Ising ladder of six spins with a mode that stretches three bonds

With Pauli matrices X, Y, Z, and no cut-off on the quanta, whose energy is the unit,
H = h + a†a + gV(a + a†), g = 0.3,
h = 0.25(X₁ + X₂ + X₃ + X₄ + X₅ + X₆) − 0.25(Z₁Z₂ + Z₁Z₄ + Z₂Z₃ + Z₂Z₅ + Z₃Z₆ + Z₄Z₅ + Z₅Z₆),
V = Z₁Z₄ + Z₂Z₅ + Z₃Z₆.
Enclose the lowest energy E.

Bounds are rounded outwards (lower ones down, upper ones up). Gaps come from the printed numbers.

h has the lowest level −2.109. With |A|² = A†A, dropping |a + gV|² leaves h − 0.09V² ≥ −2.778, where
V² = 3 + 2(Z₁Z₂Z₄Z₅ + Z₁Z₃Z₄Z₆ + Z₂Z₃Z₅Z₆).
The bound ignores the commutators
C = [h, V] = −0.5i(Y₁Z₄ + Z₁Y₄ + Y₂Z₅ + Z₂Y₅ + Y₃Z₆ + Z₃Y₆),
D = [V, C] = −X₁ − X₂ − X₃ − X₄ − X₅ − X₆,
C†C = 1.5 + 0.5(X₁X₄ + X₂X₅ + X₃X₆) + 0.5(Y₁Y₂Z₄Z₅ + Y₁Z₂Z₄Y₅ + Z₁Y₂Y₄Z₅ + Z₁Z₂Y₄Y₅ + Y₁Y₃Z₄Z₆ + Y₁Z₃Z₄Y₆ + Z₁Y₃Y₄Z₆ + Z₁Z₃Y₄Y₆ + Y₂Y₃Z₅Z₆ + Y₂Z₃Z₅Y₆ + Z₂Y₃Y₅Z₆ + Z₂Z₃Y₅Y₆).

Eigenstates have ⟨[H, Va]⟩ = ⟨(C − V)a − gV²⟩ = 0. Adding cg times this and its adjoint turns the square into |a + g(1 − c)V − gcC|², and leaves h − g²[(1 + c²)V² − c(1 − c)D + c²C†C]. Its lowest level, a lower bound on E for any c, is at least −2.774 at c = 0.03, −2.772 at 0.05, −2.771 at 0.1, −2.776 at 0.15 and −2.787 at 0.2 (near the best of eleven values tried, 30 ms in all). For c = 0.1 the operator is
h − 0.0909V² + 0.0081D − 0.0009C†C = −0.27405 + 0.2419(X₁ + X₂ + X₃ + X₄ + X₅ + X₆) − 0.25(Z₁Z₂ + Z₁Z₄ + Z₂Z₃ + Z₂Z₅ + Z₃Z₆ + Z₄Z₅ + Z₅Z₆) − 0.00045(X₁X₄ + X₂X₅ + X₃X₆) − 0.00045(Y₁Y₂Z₄Z₅ + Y₁Z₂Z₄Y₅ + Z₁Y₂Y₄Z₅ + Z₁Z₂Y₄Y₅ + Y₁Y₃Z₄Z₆ + Y₁Z₃Z₄Y₆ + Z₁Y₃Y₄Z₆ + Z₁Z₃Y₄Y₆ + Y₂Y₃Z₅Z₆ + Y₂Z₃Z₅Y₆ + Z₂Y₃Y₅Z₆ + Z₂Z₃Y₅Y₆) − 0.1818(Z₁Z₂Z₄Z₅ + Z₁Z₃Z₄Z₆ + Z₂Z₃Z₅Z₆).

The adiabatic bound works with the coordinate q = (a + a†)/2 instead. The zero-point energy of an oscillator of frequency κ gives a†a ≥ (1 − κ²)q² − (1 − κ)/2, and what is left can be minimized at each q. The lowest level of h + 0.6qV is concave in q, so it lies above its chords, and its slope is at most 1.8 in size. At q = −1.2, −1, …, 1.2 it is at least −4.06, −3.716, −3.376, −3.041, −2.714, −2.4, −2.11, −1.868, −1.748, −1.837, −2.065, −2.35, −2.66. With κ = 0.3 the worst piece is −2.016 + 1.7q + 0.91q² − 0.35, at q ≈ −0.934, so E ≥ −3.160. A finer and wider grid gives −3.159 at κ = 0.3, and a coherent state at q = −0.85 gives E ≤ −2.737.

Ritz gives −2.524 with 1 quantum, −2.679 with 2, −2.7454 with 4 and −2.7490685 with 8. From below, E ≥ x if every 64×64 pivot Fₙ = h + n − x − (n + 1)g²VFₙ₊₁⁻¹V is positive, where a completed square shows Fₙ ≥ n/2 for large n. With that and Ritz at 17 quanta, E is in [−2.7490694, −2.7490693] (0.1 s). Relative to the shift from h's level (≈ 0.640) the gaps are 4.5% (square), 3.4% (commutator) and 64% (adiabatic).

uncertified means | h | V² | D | C†C
lowest level at c = 0 | −2.06 | 8.00 | 1.90 | 1.66
at c = 0.1 | −2.05 | 8.08 | 1.81 | 1.65
Ritz state, with ⟨a†a⟩ ≈ 0.71 | −2.03 | 8.21 | 1.62 | 1.72

As g varies, with the lower bounds on the left:
g | square | commutator (c) | adiabatic (κ) | E | coherent state
0.075 | −2.147 | −2.146 (0.15) | −2.297 (0.82) | [−2.143, −2.142] | −2.139
0.15 | −2.264 | −2.261 (0.1) | −2.525 (0.6) | [−2.251, −2.250] | −2.239
0.225 | −2.471 | −2.465 (0.1) | −2.806 (0.45) | [−2.448, −2.447] | −2.434
0.3 | −2.778 | −2.771 (0.1) | −3.159 (0.3) | [−2.750, −2.749] | −2.737
0.45 | −3.716 | −3.709 (0.05) | −4.146 (0.15) | [−3.688, −3.687] | −3.679
0.6 | −5.087 | −5.082 (0.03) | −5.543 (0.1) | [−5.064, −5.063] | −5.059